Ground state of a quantum tree with seven Dirichlet ends

The wires are AB, BC, CE, EF, EO, HO of length 2; AO, CO of length 3; BD, DG, GH, HI, AO, DO, GO of length 6. On each, the Hamiltonian is −d²/dx². At an end marked O, ψ = 0. At the vertices A to I, ψ is continuous and its outgoing slopes add up to zero. Bound the lowest level λ₁.

Bounds are rounded outwards (lower ones down, upper ones up), and the tabulated energies are rounded up. Gaps come from the printed bounds.

The total length is 60, and cutting EF or HI would isolate a part from O, so rearrangement onto an interval with one free end gives λ₁ ≥ π²/14400 ≥ 0.000685.

The torsion function w solves −w″ = 1. Its vertex values, named after the vertices, obey Σ(own − neighbour's)/ℓ = Σℓ/2, summed over a vertex's wires, of lengths ℓ:

2A − B = 11
−3A + 7B − 3C − D = 30
−3B + 8C − 3E = 21
−B + 3D − G = 54
−C + 3E − F = 6
−E + F = 2
−D + 3G − H = 54
−G + 5H − I = 42
−H + I = 18

So (A, B, C, D, E, F, G, H, I) = (5564, 7685, 5136, 12305, 3820, 4446, 12328, 7777, 13411)/313.

wire | ℓ | w, with x from the first end | maximum | ∫w | ∫w²
AB | 2 | 5564/313 + 2747x/626 − x²/2 | 24.55 at B | 43.0 | 932.01
BC | 2 | 7685/313 − 1923x/626 − x²/2 | 24.55 at B | 41.6 | 877.56
BD | 6 | 7685/313 + 1709x/313 − x²/2 | 39.46 at x = 1709/313 | 209.6 | 7441.58
CE | 2 | 5136/313 − 345x/313 − x²/2 | 16.41 at C | 29.3 | 431.65
DG | 6 | 12305/313 + 5657x/1878 − x²/2 | 43.85 at x = 5657/1878 | 254.1 | 10771.86
EF | 2 | 3820/313 + 2x − x²/2 | 14.20 at F | 27.1 | 367.26
GH | 6 | 12328/313 + 361x/626 − x²/2 | 39.55 at x = 361/626 | 210.7 | 7515.56
HI | 6 | 7777/313 + 6x − x²/2 | 42.85 at I | 221.1 | 8318.85
AO | 6 | 5564/313 + 35x/939 − x²/2 | 17.78 at x = 35/939 | 71.3 | 1016.77
AO | 3 | 5564/313 − 8311x/1878 − x²/2 | 17.78 at A | 28.9 | 358.02
CO | 3 | 5136/313 − 2485x/626 − x²/2 | 16.41 at C | 26.9 | 308.20
DO | 6 | 12305/313 − 6671x/1878 − x²/2 | 39.31 at D | 135.9 | 3863.48
EO | 2 | 3820/313 − 1597x/313 − x²/2 | 12.20 at E | 12.9 | 107.70
GO | 6 | 12328/313 − 3347x/939 − x²/2 | 39.39 at G | 136.2 | 3876.36
HO | 2 | 7777/313 − 7151x/626 − x²/2 | 24.85 at H | 25.5 | 428.40

For a positive function, the least value of −w″/w is a lower bound (Barta), so λ₁ ≥ 1/max w ≥ 0.02280. As a trial state, w gives λ₁ ≤ ∫w/∫w² ≈ 1474/46615, at most 0.03163.

Grounding one more vertex (ψ = 0 there) gives a lowest level of at most λ₂. The new torsion function peaks at 42.50 for A, 42 for B, 1403/33 for C, 432/11 for D, 42.97 for E, 43.44 for F, 33 for G, 37.92 for H and 41.52 for I. With G grounded it has A = 4732/295, B = 6219/295, C = 4368/295, D = 7383/295, E = 3364/295, F = 3954/295, H = 15, I = 33 and peaks at I, so Barta gives λ₂ ≥ 0.0303.

With more digits, the energy of w is 1474.05/46615.3 ≈ 0.031622, and its variance is 60/46615.3 − 0.031622² ≈ 0.0002872. Temple's inequality needs λ₂ above that energy, so 0.0303 is of no use with w. Each further step solves −v″ = w and replaces w by v. The table gives its energy and variance, and Temple's bound both with λ₂ ≥ 0.0303 and with λ₂ ≥ 0.0441, which an exact count of levels proves.

step | upper | variance | lower, with 0.0303 | with 0.0441 | smaller gap/upper | time so far
1 | 0.031622 | 0.0002872 | no bound | 0.00860 | 73% | <1 ms
2 | 0.029782 | 1.265×10⁻⁵ | 0.00536 | 0.02889 | 3.0% | 3 ms
3 | 0.029553 | 2.082×10⁻⁶ | 0.02676 | 0.02940 | 0.52% | 4 ms
4 | 0.0294964 | 5.92×10⁻⁷ | 0.028759 | 0.029455 | 0.14% | 7 ms

With the bound on λ₂ at 1.50 times the last energy, this converges slowly. On a wire of length ℓ, a solution of energy k² is fixed by its end values, which allows an exact count. The number of levels below k² is Σ⌊kℓ/π⌋ plus the number of negative Gaussian pivots of the vertex matrix with diagonal Σ cot kℓ and off-diagonals −1/sin kℓ.

Here every kℓ is below π, so only the pivots count.

k | pivots, A to I | count
0.1716 | 5.17, 4.49, 5.40, 1.39, 6.63, 1.47, 0.787, 2.27, 0.0014 | 0
0.1717 | 5.16, 4.49, 5.39, 1.39, 6.62, 1.46, 0.783, 2.26, −0.0017 | 1

The count alone gives 0.029446 ≤ λ₁ ≤ 0.029481. The iteration's best lower bound is sharper, so in all 0.029455 ≤ λ₁ ≤ 0.029481.